Twelve spin-polarized electrons on Haldane's sphere at 2l = 22 with Coulomb repulsion in the n = 1 level

N = 12 spin-polarized electrons share the 23 orbitals of one Landau level on a sphere, a finite shell with l = 11. That is the value 2l = 2 N − 2 of the composite-fermion liquid ν = 1/2 state. With n_m the number of pairs of angular momentum 2l − m (m odd), and Haldane's pseudopotentials V_m as coefficients,
H = 0.4689 n₁ + 0.3683 n₃ + 0.2776 n₅ + 0.2373 n₇ + 0.2136 n₉ + 0.1981 n₁₁ + 0.1874 n₁₃ + 0.1799 n₁₅ + 0.1748 n₁₇ + 0.1714 n₁₉ + 0.1697 n₂₁.
These are the rounded values for 1/r (in units of e²/εℓ) in the n = 1 Landau level, with r the chord in magnetic lengths ℓ and radius √10. There is no neutralizing background. Bound the ground-state energy E.

Bounds are rounded outwards (lower ones down, upper ones up), and the certificate's constant down. Gaps come from the printed numbers.

The 11 numbers n_m ≥ 0 sum to 66. Spread evenly over the pair states they give 18.734, the mean energy of all 1,352,078 states. The occupations 00111111000000011111100 of the L_z orbitals give E ≤ 18.064. An unrestricted determinant (0.2 s) gives E ≤ 18.037. The best vector in 32,540 occupation states (5 s) gives E ≤ 17.892. Gaps to the best upper bound are given as shares of the 0.842 gained below that mean.

Minimizing ⟨H⟩ over mean n_m, under conditions that every state obeys, bounds E from below. The rank-k density multipole has the square G_k = 12 + 2 Σ R_k(m) n_m ≥ 0, where the 6j symbol in R_k(m) = 23(−1)^m{11 11 22−m; 11 11 k} makes it a polynomial in x = (22 − m)(23 − m)/264 − 1: R₁ = x, R₂ = (264 x² + x − 88)/175. The eleven holes form h_m = n_m − (1/23) w_m ≥ 0 pairs in a channel of w_m states, so n₁ ≥ 43/23, n₃ ≥ 39/23, n₅ ≥ 35/23 and so on.
With G₁ alone, the minimum 15.661 has n₇ = 66, where R₁ ≈ −0.091 and G₁ = 0. Dually, with rounded multipliers, every V_m ≥ 0.2471 + 0.1079 R₁, and Σ R_k n_m ≥ −6, so E ≥ 66·0.2471 − 6·0.1079 ≥ 15.661.
With G₁ and G₂ alone, the minimum 17.122 has n₁ ≈ 2.55, n₅ ≈ 47.81 and n₂₁ ≈ 15.64, where R₂ ≈ 0.350, −0.464, 0.977 and G₁ = G₂ = 0. Dually, again with rounded multipliers, every V_m ≥ 0.2858 + 0.2032 R₁ + 0.0875 R₂, so E ≥ 66·0.2858 − 6·0.2907 ≥ 17.118.
With G₁, …, G₃ alone, the minimum 17.583 has n₁ ≈ 7.89, n₅ ≈ 34.26, n₁₃ ≈ 11.07 and n₁₅ ≈ 12.78, where R₃ ≈ −0.054, −0.241, 0.281, −0.034 and G₁ = G₂ = G₃ = 0.
With G₁, …, G₆ alone, the minimum 17.590 has n₁ ≈ 8.03, n₅ ≈ 33.64, n₁₃ ≈ 17.72, n₁₅ ≈ 4.20 and n₂₁ ≈ 2.41, where R₆ ≈ −0.443, −0.107, 0.038, −0.369, 0.841 and G₁ = G₂ = G₃ = G₆ = 0.
Each row gives the bound, and the multipole that its minimum violates most, both from unrounded n_m.
conditions | E ≥ | gap | worst multipole | time
G_k, k ≤ 1 | 15.661 | 265% | G₂ = −53 | <1 ms
G_k, k ≤ 2 | 17.122 | 91% | G₇ = −44 | <1 ms
G_k, k ≤ 3 | 17.583 | 37% | G₇ = −17 | <1 ms
G_k, k ≤ 4 | 17.583 | 37% | G₇ = −17 | <1 ms
G_k, k ≤ 5 | 17.583 | 37% | G₇ = −17 | <1 ms
G_k, k ≤ 6 | 17.590 | 36% | G₇ = −27 | 1 ms
G_k, k ≤ 8 | 17.631 | 31% | G₁₃ = −10 | 2 ms
G_k, k ≤ 10 | 17.631 | 31% | G₁₃ = −10 | 2 ms
G_k, k ≤ 12 | 17.631 | 31% | G₁₃ = −10 | 3 ms
G_k, k ≤ 16 | 17.635 | 31% | all ≥ 0 | 7 ms
all G_k, holes | 17.657 | 28% | all ≥ 0 | 10 ms
Onsager's choice, subtracting the potential's own multipole expansion, gives 16.592 (gap 154%).

A rounded certificate for the full linear program subtracts
0.09745 G₁ + 0.04497 G₂ + 0.01163 G₃ + 0.00212 G₆ + 0.00223 G₇ + 0.00072 G₈ + 0.00033 G₁₂ + 0.0003 G₁₃ + 0.01357 h₃ + 0.0006 h₁₃
from H, leaving the constant −1.89350 and pair energies ≥ 0.29622. So E ≥ 66·0.29622 − 1.89350 ≥ 17.657. The best trial state's excess of 0.235 over that sits, by unrounded values, in h₃ (42%), G₃ (22%), G₂ (18%), G₇ (7%) and G₆ (6%), with the other 5% in smaller terms.

For cubic O, O†O + OO† has no three-body part, so it constrains the n_m too. Its positivity for O = a†a†a† (T1: 29 blocks up to 4×4, 60 ms) gives 17.782 (gap 13%). Adding O = a†a†a (T2: 33 blocks up to 11×11, 0.1 s) gives 17.826 (gap 7.8%). In all, 17.826 ≤ E ≤ 17.892, with the lower bound from the run with T2, whose own certificate isn't printed.

The mean n_m for m ≤ 19 at each optimum, and the structure factor from all the unrounded n_m (uncertified):
m | x | spread evenly | linear program | + T1, T2 | best trial
1 | 0.75 | 11.22 | 8.89 | 8.40 | 7.84
3 | 0.44 | 10.17 | 1.70 | 6.51 | 8.98
5 | 0.16 | 9.13 | 22.29 | 14.03 | 11.38
7 | −0.09 | 8.09 | 7.00 | 10.75 | 10.89
9 | −0.31 | 7.04 | 8.87 | 7.60 | 7.20
11 | −0.50 | 6.00 | 4.38 | 4.71 | 5.22
13 | −0.66 | 4.96 | 0.83 | 3.27 | 4.20
15 | −0.79 | 3.91 | 2.38 | 3.17 | 3.67
17 | −0.89 | 2.87 | 4.39 | 3.32 | 3.12
19 | −0.95 | 1.83 | 4.62 | 2.82 | 2.33
G_k/12 for k = 1, …, 12, linear program: 0, 0, 0, 2.23, 0.60, 0, 0, 0, 1.71, 1.57, 1.05, 0.
+ T1, T2: 0.00, 0.07, 0.27, 1.61, 0.50, 0.35, 0.39, 0.63, 0.87, 0.88, 0.70, 0.50.
Best trial: 0.00, 0.08, 0.37, 1.22, 0.64, 0.53, 0.62, 0.72, 0.65, 0.60, 0.58, 0.56.

Adding ⟨H⟩ ≤ 17.892 and extremizing each quantity proves that every ground state has 6.62 ≤ ⟨n₁⟩ ≤ 9.86, 5.04 ≤ ⟨n₃⟩ ≤ 11.49, 7.41 ≤ ⟨G₄⟩ ≤ 21.31 and G₁ ≤ 0.709. As L(L + 1) = 132 G₁, its angular momentum is L ≤ 9, out of a possible 66.